Building Bazley's bound for ¹A₁, ³A₁ and ³B₂ in BeH₂⁴⁺ (equilateral triangle, R = 1.25 bohr)

Two electrons move in the continuum around fixed nuclei: Be, H(1) and H(2) form an equilateral triangle of side R, where R = 1.25. In atomic units Ĥ = h₁ + h₂ + 1/r₁₂, with h = −∇²/2 − 4/r_Be − 1/r_H(1) − 1/r_H(2). Energies omit the nuclear repulsion, 1/1.25 + 2·4/1.25 = 7.2. The point group is C2v, with Be at (0, 0, 0.36), H(1) at (0, 0.63, −0.72) and H(2) at (0, −0.63, −0.72). In each of the sectors ¹A₁ (totally symmetric), ³A₁ and ³B₂ (transforming like y), the levels are E₀ ≤ E₁ ≤ …, with each multiplet counted once. Which configurations carry the lower bound on E₀?

Bounds are rounded outwards (lower ones down, upper ones up). Gaps and percentages come from the printed numbers.

The states of h below −1.4 are counted by the eigenvalues above 1 of its Birman–Schwinger kernel. Expanding that in 1518 Sturmians, with a bound on the rest, shows that eigenvalue number 15 is at most 0.93, so there are only 14: 7×a₁ + 3×b₂ + 3×b₁ + a₂. Gaussian orbitals |i⟩ approximate those, and 2×b₂ + 5×a₁ + 2×b₁ + a₂ more, marked °, allow for correlation. Bounds on their residuals prove h ≥ Σ eᵢ|i⟩⟨i| − 1.4(1 − P), where P projects on all 24. These are the main ones used below, with their radius about the centre of charge, their mean inverse distance from each kind of centre (which shows where they sit) and their e:

orbital | √⟨r²⟩ | ⟨1/r_Be⟩ | ⟨1/r_H(1)⟩ | e
1a₁ | 0.552 | 3.99 | 0.81 | −9.613
2a₁ | 1.07 | 1.10 | 1.28 | −4.279
1b₂ | 1.19 | 1.04 | 0.95 | −3.605
3a₁ | 1.6 | 1.09 | 0.54 | −3.026
2b₂ | 1.7 | 0.74 | 0.82 | −2.197
4a₁ | 1.9 | 0.73 | 0.74 | −2.132
5a₁ | 2.3 | 0.57 | 0.57 | −1.890
3b₂ | 2.6 | 0.53 | 0.47 | −1.713
7a₁ | 3.1 | 0.52 | 0.34 | −1.511
8a₁° | 1.5 | 1.77 | 0.76 | −0.807
9a₁° | 1.8 | 1.00 | 1.07 | −0.596
5b₂° | 1.7 | 1.57 | 0.79 | −0.344
11a₁° | 1.7 | 2.19 | 0.76 | 0.064
12a₁° | 0.98 | 2.93 | 1.41 | 1.478

Without repulsion a configuration has its bare energy, the sum of its e. A state with an electron outside P is only known to lie above −9.613 − 1.4 = −11.013, a ceiling on every bound from these orbitals. Bazley's projection restores part of the repulsion: by Cauchy–Schwarz, 1/r₁₂ is at least the operator that is (Q r₁₂ Q)⁻¹ on a set Q of configurations and 0 elsewhere, so that replacement lowers every level. A bound is set either by an eigenvalue of the matrix inside Q or by something left outside. Q starts from the lowest configuration. Each later step adds the lowest one outside if that holds the bound down, and otherwise the one that gains most at that step. The first few give a certificate: with their bare energies D on a diagonal and a rounded matrix M ≥ Q r₁₂ Q, completing squares in D + M⁻¹ − x leaves as many negative ones as there are eigenvalues below x. That is done with the exact M⁻¹ and shown rounded, without terms under 0.0005, and rounding M and x can leave it a little below the table's row for the same configurations. The conclusions use each table's last row, and not these short certificates.

¹A₁ has 12·13/2 (a₁⊗a₁) + 5·6/2 (b₂⊗b₂) + 5·6/2 (b₁⊗b₁) + 2·3/2 (a₂⊗a₂) = 111 configurations. From above, 128 correlated Gaussians give −16.8905, which leaves 2.3355 to recover from bare (1a₁)².

added to Q | its bare energy | bound set by | E₀ ≥ | recovered
(1a₁)² | −9.613 − 9.613 = −19.226 | Q's matrix | −17.406 | 77.9%
1a₁ 3a₁ | −9.613 − 3.026 = −12.639 | Q's matrix | −17.369 | 79.5%
1a₁ 11a₁° | −9.613 + 0.064 = −9.549 | Q's matrix | −17.340 | 80.8%
1a₁ 7a₁ | −9.613 − 1.511 = −11.124 | Q's matrix | −17.311 | 82.0%
1a₁ 12a₁° | −9.613 + 1.478 = −8.135 | Q's matrix | −17.278 | 83.4%
1a₁ 2a₁ | −9.613 − 4.279 = −13.892 | Q's matrix | −17.249 | 84.6%
1a₁ 8a₁° | −9.613 − 0.807 = −10.420 | Q's matrix | −17.239 | 85.1%
all 111 |  | Q's matrix | −17.098 | 91.1%

For the first three, with x = −17.344:

rows of M | rows of M⁻¹, to four decimals | diagonal of D + M⁻¹ − x
0.550  −0.130  −0.081 | 1.8947  0.2173  0.1708 | 0.0127
−0.130  1.337  −0.259 | 0.2173  0.8047  0.1841 | 5.5097
−0.081  −0.259  1.228 | 0.1708  0.1841  0.8644 | 8.6594

The quadratic form is about 8.659(v₃ + 0.020v₁ + 0.021v₂)² + 5.506(v₂ + 0.039v₁)² + 0.0010v₁². Outside Q nothing is below 1a₁ 2a₁ at −13.892, so E₀ ≥ −17.344, against the table's −17.340.

³A₁ has 12·11/2 (a₁⊗a₁) + 5·4/2 (b₂⊗b₂) + 5·4/2 (b₁⊗b₁) + 2·1/2 (a₂⊗a₂) = 87 configurations. From above, 256 correlated Gaussians give −13.0178, which leaves 0.8742 to recover from bare 1a₁ 2a₁.

added to Q | its bare energy | bound set by | E₀ ≥ | recovered
1a₁ 2a₁ | −9.613 − 4.279 = −13.892 | Q's matrix | −13.110 | 89.5%
1a₁ 4a₁ | −9.613 − 2.132 = −11.745 | Q's matrix | −13.095 | 91.2%
1a₁ 8a₁° | −9.613 − 0.807 = −10.420 | Q's matrix | −13.084 | 92.4%
1a₁ 5a₁ | −9.613 − 1.890 = −11.503 | Q's matrix | −13.076 | 93.3%
1a₁ 9a₁° | −9.613 − 0.596 = −10.209 | Q's matrix | −13.070 | 94.0%
1a₁ 12a₁° | −9.613 + 1.478 = −8.135 | Q's matrix | −13.063 | 94.8%
2a₁ 3a₁ | −4.279 − 3.026 = −7.305 | Q's matrix | −13.058 | 95.4%
all 87 |  | Q's matrix | −13.031 | 98.5%

For the first three, with x = −13.086:

rows of M | rows of M⁻¹, to four decimals | diagonal of D + M⁻¹ − x
1.279  −0.255  −0.109 | 0.8214  0.1447  0.1254 | 0.0154
−0.255  1.927  −0.553 | 0.1447  0.6134  0.2626 | 1.9544
−0.109  −0.553  1.352 | 0.1254  0.2626  0.8572 | 3.5232

The quadratic form is about 3.523(v₃ + 0.036v₁ + 0.075v₂)² + 1.935(v₂ + 0.070v₁)² + 0.0015v₁². Outside Q nothing is below 1a₁ 3a₁ at −12.639, so E₀ ≥ −13.086, against the table's −13.084.

³B₂ has 12·5 (a₁⊗b₂) + 5·2 (b₁⊗a₂) = 70 configurations. From above, 256 correlated Gaussians give −12.3232, which leaves 0.8948 to recover from bare 1a₁ 1b₂.

added to Q | its bare energy | bound set by | E₀ ≥ | recovered
1a₁ 1b₂ | −9.613 − 3.605 = −13.218 | Q's matrix | −12.421 | 89.1%
1a₁ 3b₂ | −9.613 − 1.713 = −11.326 | Q's matrix | −12.403 | 91.1%
1a₁ 5b₂° | −9.613 − 0.344 = −9.957 | Q's matrix | −12.382 | 93.4%
1a₁ 2b₂ | −9.613 − 2.197 = −11.810 | Q's matrix | −12.375 | 94.2%
1b₂ 3a₁ | −3.605 − 3.026 = −6.631 | Q's matrix | −12.370 | 94.8%
1b₂ 11a₁° | −3.605 + 0.064 = −3.541 | Q's matrix | −12.368 | 95.0%
2a₁ 2b₂ | −4.279 − 2.197 = −6.476 | Q's matrix | −12.366 | 95.2%
all 70 |  | Q's matrix | −12.338 | 98.3%

For the first three, with x = −12.383:

rows of M | rows of M⁻¹, to four decimals | diagonal of D + M⁻¹ − x
1.255  −0.307  −0.176 | 0.8575  0.1487  0.1731 | 0.0225
−0.307  2.504  −0.630 | 0.1487  0.4756  0.2306 | 1.5326
−0.176  −0.630  1.413 | 0.1731  0.2306  0.8321 | 3.2581

The quadratic form is about 3.258(v₃ + 0.053v₁ + 0.071v₂)² + 1.516(v₂ + 0.090v₁)² + 0.0010v₁². Outside Q nothing is below 1a₁ 2b₂ at −11.810, so E₀ ≥ −12.383, against the table's −12.382.

Taking out of the full Q every configuration with an orbital of one symmetry lowers the bounds by:

orbitals | ¹A₁ | ³A₁ | ³B₂
a₁ | 2.128 (to bare (1a₁)²) | 0.861 (to bare 1a₁ 2a₁) | 0.880 (to bare 1a₁ 1b₂)
b₂ | 0.024 | 0.004 | 0.880 (to bare 1a₁ 1b₂)
b₁ | 0.025 | 0.003 | 0.004
a₂ | under 0.001 | under 0.001 | 0.004

The full bounds took 16 s. In the vector that attains each (uncertified), the slack comes from the projected repulsion and from replacing h by e. Those two parts reach from the unrounded bound up to that vector's own true energy, and so need not add up to the gap to the Gaussians' upper bound. That gap is also given relative to the ionization energy (the ion's ground energy, from a separate trial function, less this level's upper bound: −9.612 + 16.890 = 7.278 for ¹A₁, −9.612 + 13.017 = 3.405 for ³A₁, −9.612 + 12.323 = 2.711 for ³B₂).

sector | leading weights | true − projected repulsion | ⟨h₁ + h₂⟩ − bare | gap
¹A₁ | (1a₁)² 0.988, 1a₁ 2a₁ 0.0041, 1a₁ 3a₁ 0.0031 | 2.2577 − 2.0441 = 0.2136 | 0.0143 | 0.2075 (2.9%)
³A₁ | 1a₁ 2a₁ 0.987, 1a₁ 4a₁ 0.0055, 1a₁ 3a₁ 0.0023 | 0.8399 − 0.8297 = 0.0102 | 0.0087 | 0.0132 (0.39%)
³B₂ | 1a₁ 1b₂ 0.978, 1a₁ 3b₂ 0.0099, 1a₁ 2b₂ 0.0084 | 0.8482 − 0.8356 = 0.0126 | 0.0093 | 0.0148 (0.55%)